Limits on short-range order in an alloy on the centred rectangular lattice

The infinite centred rectangular lattice consists of the integer points (x, y) with x + y even, with metric R² = x² + 2y². A fraction θ of the sites hold solute atoms (n = 1), and the rest host atoms (n = 0). Each symmetry class of pairs has a mean P = ⟨nᵢnⱼ⟩ and a Warren–Cowley parameter α = (P − θ²)/(θ − θ²).

class | R² | example | pairs per site
1 | 3 | (0,0) to (1,1) | 2
2 | 4 | (0,0) to (2,0) | 1
3 | 8 | (0,0) to (0,2) | 1
5 | 12 | (0,0) to (2,2) | 2

Bound α₅ from both sides, over all arrangements with (θ, α₁, α₂, α₃) = (1/5, 0.25, −0.2, 0.3), (1/2, −0.8, 0.8, 0.8), (1/2, −0.5, 0.75, 0), (1/4, 0.15, 0.6, −0.3), (2/5, 0.6, 0.35, 0.5), (2/5, −0.4, −0.35, 0.75), (1/3, −0.4, 0.5, 0.4), (1/2, −0.15, −0.6, 0.25) or (1/5, 0.3, −0.2, 0.2).

An inequality that holds in every state of a small cluster can be averaged over all the cluster's symmetry images. That makes it a linear constraint on the moments (θ, P₁, P₂, P₃, P₅) in any configuration, periodic or not. Below, a, b, c, … are the values on a cluster's sites, in order, and brackets give the classes of their pairs. Coexisting domains of periodic structures attain any weighted mean of their moments.

For (1/5, 0.25, −0.2, 0.3), P = (1 + 4α)/25.
Trivially P₁ ≥ 0, so α₁ ≥ −1/4. Let I be solute atoms only where 2x + y ≡ 0 mod 5 (5-site cell), with moments (1/5, 0, 0, 0, 0). Pure I attains it.
On the pair a (0,0), b (1,1) [in class 1], L₁ = ⟨b(1−a)⟩ = θ − P₁ ≥ 0.
P₁ = θ − L₁ ≤ 1/5, so α₁ ≤ 1. Let II be the pure host, with moments (0, 0, 0, 0, 0). Let III be the pure solute, with moments (1, 1, 1, 1, 1). The mixture (4/5) II + (1/5) III attains it.

Now fix α₁ = 0.25, so that P₁ = 2/25.
Trivially P₂ ≥ 0, so α₂ ≥ −1/4. Let IV be solute atoms only where 2x + y ≡ 0, 1 mod 8 (8-site cell), with moments (1/4, 1/16, 0, 0, 0). Let V be solute atoms only where x − y ≡ 0 mod 4 (2-site cell), with moments (1/2, 1/4, 0, 0, 1/2). The mixture (11/25) II + (8/25) IV + (6/25) V attains it.
On (0,0), (2,0) [in class 2], L₂ = ⟨b(1−a)⟩ = θ − P₂ ≥ 0.
P₂ = θ − L₂ ≤ 1/5, so α₂ ≤ 1. Let VI be solute atoms only where x ≡ 0 mod 2 (2-site cell), with moments (1/2, 0, 1/2, 1/2, 1/2). Let VII be host atoms only where y ≡ 0 mod 3 (3-site cell), with moments (2/3, 1/3, 2/3, 1/3, 1/3). The mixture (17/25) II + (2/25) VI + (6/25) VII attains it.

Now fix α₂ = −0.2, so that P₁ = 2/25 and P₂ = 1/125.
Trivially P₃ ≥ 0, so α₃ ≥ −1/4. Let VIII be solute atoms only where y ≡ 0, 1 mod 4 (4-site cell), with moments (1/2, 1/4, 1/2, 0, 0). The mixture (11/25) II + (8/25) IV + (28/125) V + (2/125) VIII attains it.
On (0,0), (0,2) [in class 3], L₃ = ⟨b(1−a)⟩ = θ − P₃ ≥ 0.
P₃ = θ − L₃ ≤ 1/5, so α₃ ≤ 1. Let IX be solute atoms only where x ≡ 0 mod 3 (3-site cell), with moments (1/3, 0, 0, 1/3, 0). Let X be solute atoms only where x ≡ 0, 1 mod 4 (4-site cell), with moments (1/2, 1/4, 0, 1/2, 0). The mixture (71/125) II + (12/125) IX + (2/125) VI + (8/25) X attains it.

Now fix α₃ = 0.3, so that P₁ = 2/25, P₂ = 1/125 and P₃ = 11/125.
Trivially P₅ ≥ 0, so α₅ ≥ −1/4. Let XI be solute atoms only where x − y ≡ 0 mod 3 (3-site cell), with moments (1/3, 1/6, 0, 0, 1/6). Let XII be solute atoms only where 5x − y ≡ 0, 2, 6, 20 mod 24 (12-site cell), with moments (1/3, 1/6, 1/12, 1/12, 0). The mixture (2/5) II + (8/25) IV + (3/125) XI + (12/125) XII + (4/25) X only reaches −9/40.
On the right triangle a (0,0), b (2,0), c (0,2) [ab in class 2; ac in 3; bc in 5], the integer N = a+b−c has ⟨N⟩ = θ and ⟨N²⟩ = 3θ + 2P₂ − 2P₃ − 2P₅, so N(N−1) ≥ 0 gives L₄ = θ + P₂ − P₃ − P₅ ≥ 0.
P₅ = θ + P₂ − P₃ − L₄ ≤ 3/25, so α₅ ≤ 1/2. Let XIII be solute atoms only at (0,0), with periods (2,2), (2,−2) (4-site cell), with moments (1/4, 0, 0, 0, 1/4). The mixture (67/125) II + (16/125) XIII + (2/125) VI + (4/25) V + (4/25) X attains it. These bounds on α₅ span 60% of a lone pair's range, −1/4 to 1.

For (1/2, −0.8, 0.8, 0.8), P = (1 + α)/4, so P₁ = 1/20, P₂ = 9/20 and P₃ = 9/20.
On the sites of L₄, (b+c−a)(b+c−a−1) ≥ 0 gives L₅ = θ − P₂ − P₃ + P₅ ≥ 0.
P₅ = P₂ + P₃ + L₅ − θ ≥ 2/5, so α₅ ≥ 3/5. The mixture (4/5) VI + (1/10) X + (1/10) VIII attains it.
P₅ = θ + P₂ − P₃ − L₄ ≤ 1/2, so α₅ ≤ 1. The mixture (1/40) II + (17/20) VI + (1/10) V + (1/40) III attains it. These bounds on α₅ span 20% of a lone pair's range, −1 to 1. They rule out α₅ = 0.

For (1/2, −0.5, 0.75, 0), P = (1 + α)/4, so P₁ = 1/8, P₂ = 7/16 and P₃ = 1/4.
On (0,0), (1,1), (2,2) [ab, bc in 1; ac in 5], (a+b+c−1)(a+b+c−2) ≥ 0 gives L₆ = 1 − 3θ + 2P₁ + P₅ ≥ 0.
P₅ = 3θ + L₆ − 1 − 2P₁ ≥ 1/4, so α₅ ≥ 0. Let XIV be solute atoms only where 3x − y ≡ 0, 2 mod 8 (4-site cell), with moments (1/2, 1/8, 1/4, 1/4, 1/4). The mixture (3/8) VI + (1/4) XIV + (3/8) VIII attains it.
On the sites of L₄, (a−b+c)(a−b+c−1) ≥ 0 gives L₇ = θ − P₂ + P₃ − P₅ ≥ 0.
P₅ = θ − P₂ + P₃ − L₇ ≤ 5/16, so α₅ ≤ 1/4. The mixture (1/2) VI + (1/8) V + (3/8) VIII attains it. These bounds on α₅ span 13% of a lone pair's range, −1 to 1.

For (1/4, 0.15, 0.6, −0.3), P = (1 + 3α)/16, so P₁ = 29/320, P₂ = 7/40 and P₃ = 1/160.
Trivially P₅ ≥ 0, so α₅ ≥ −1/3. Let XV be solute atoms only where y ≡ 0 mod 3 (3-site cell), with moments (1/3, 0, 1/3, 0, 0). The mixture (103/320) II + (9/40) IV + (39/320) XV + (3/40) XII + (41/160) VIII attains it.
P₅ = θ − P₂ + P₃ − L₇ ≤ 13/160, so α₅ ≤ 1/10. The mixture (3/8) II + (1/4) XIII + (1/80) VI + (1/40) V + (27/80) VIII attains it. These bounds on α₅ span 33% of a lone pair's range, −1/3 to 1.

For (2/5, 0.6, 0.35, 0.5), P = (4 + 6α)/25, so P₁ = 38/125, P₂ = 61/250 and P₃ = 7/25.
On the sites of L₆, (a−b+c)(a−b+c−1) ≥ 0 gives L₈ = θ − 2P₁ + P₅ ≥ 0.
P₅ = 2P₁ + L₈ − θ ≥ 26/125, so α₅ ≥ 1/5. Let XVI be solute atoms only where x − y ≡ 0, 2 mod 8 (4-site cell), with moments (1/2, 3/8, 1/4, 1/4, 1/4). The mixture (63/250) II + (54/125) XII + (9/125) X + (6/125) XVI + (49/250) III attains it.
P₅ = θ + P₂ − P₃ − L₄ ≤ 91/250, so α₅ ≤ 17/20. The mixture (51/125) II + (27/250) IX + (6/25) V + (61/250) III attains it. These bounds on α₅ span 39% of a lone pair's range, −2/3 to 1. They rule out α₅ = 0.

For (2/5, −0.4, −0.35, 0.75), P = (4 + 6α)/25, so P₁ = 8/125, P₂ = 19/250 and P₃ = 17/50.
P₅ = 3θ + L₆ − 1 − 2P₁ ≥ 9/125, so α₅ ≥ −11/30. The mixture (3/5) IX + (4/125) VI + (28/125) XIV + (17/125) X + (1/125) VIII attains it.
P₅ = θ + P₂ − P₃ − L₄ ≤ 17/125, so α₅ ≤ −1/10. The mixture (2/125) XIII + (72/125) IX + (19/125) VI + (14/125) V + (18/125) X attains it. These bounds on α₅ span 16% of a lone pair's range, −2/3 to 1. They rule out α₅ = 0.

For (1/3, −0.4, 0.5, 0.4), P = (1 + 2α)/9, so P₁ = 1/45, P₂ = 2/9 and P₃ = 1/5.
P₅ = P₂ + P₃ + L₅ − θ ≥ 4/45, so α₅ ≥ −1/10. The mixture (1/9) II + (1/3) IX + (2/5) XV + (2/15) VI + (1/45) III attains it.
P₅ = θ − P₂ + P₃ − L₇ ≤ 14/45, so α₅ ≤ 9/10. The mixture (8/45) II + (4/15) XIII + (1/15) XV + (2/5) VI + (4/45) V attains it. These bounds on α₅ span 67% of a lone pair's range, −1/2 to 1.

For (1/2, −0.15, −0.6, 0.25), P = (1 + α)/4, so P₁ = 17/80, P₂ = 1/10 and P₃ = 5/16.
On a (0,0), b (2,0), c (1,1), d (0,2), e (2,2) [ac, bc, cd, ce in 1; ab, de in 2; ad, be in 3; ae, bd in 5], N = a+b+c+d+e has ⟨N⟩ = 5θ and ⟨N²⟩ = 5θ + 8P₁ + 4P₂ + 4P₃ + 4P₅, so (N−2)(N−3) ≥ 0 gives L₉ = 3 − 10θ + 4P₁ + 2P₂ + 2P₃ + 2P₅ ≥ 0.
P₅ = (10θ + L₉ − 3 − 4P₁ − 2P₂ − 2P₃)/2 ≥ 13/80, so α₅ ≥ −7/20. The mixture (3/10) XIV + (7/40) V + (19/40) X + (1/20) VIII attains it.
P₅ = θ + P₂ − P₃ − L₄ ≤ 23/80, so α₅ ≤ 3/20. The mixture (1/80) II + (7/40) VI + (3/8) V + (17/40) X + (1/80) III attains it. These bounds on α₅ span 25% of a lone pair's range, −1 to 1.

For (1/5, 0.3, −0.2, 0.2), P = (1 + 4α)/25, so P₁ = 11/125, P₂ = 1/125 and P₃ = 9/125.
On a (−4,0), b (−2,0), c (0,0), d (2,0), e (4,0), f (−3,1), g (−1,1), k (1,1), l (3,1), m (−4,2), o (−2,2), p (0,2), r (2,2), s (4,2), add these lines, whose means follow the arrows:
  2(f + g + k + l) → 8θ
  −(af + el + fm + ls) − 2(bf + bg + cg + ck + dk + dl + fo + go + gp + kp + kr + lr) → −28P₁
  2(bc + cd + fg + gk + kl + op + pr) + ab + de + mo + rs → 18P₂
  2(bo + cp + dr) → 6P₃
  2(bp + co + cr + dp) + ao + bm + ds + er → 12P₅
Over 2¹⁴ states the least sum is 0, so L₁₀ = 4θ − 14P₁ + 9P₂ + 3P₃ + 6P₅ ≥ 0.
P₅ = (14P₁ + L₁₀ − 4θ − 9P₂ − 3P₃)/6 ≥ 3/125, so α₅ ≥ −1/10. The mixture (52/125) II + (24/125) IV + (21/125) XI + (12/125) XII + (16/125) X only reaches −3/40.
P₅ = θ + P₂ − P₃ − L₄ ≤ 17/125, so α₅ ≤ 3/5. The mixture (71/125) II + (8/125) XIII + (2/125) VI + (28/125) V + (16/125) X attains it. These bounds on α₅ span 56% of a lone pair's range, −1/4 to 1.

The searches whose results were kept took 0.6 s.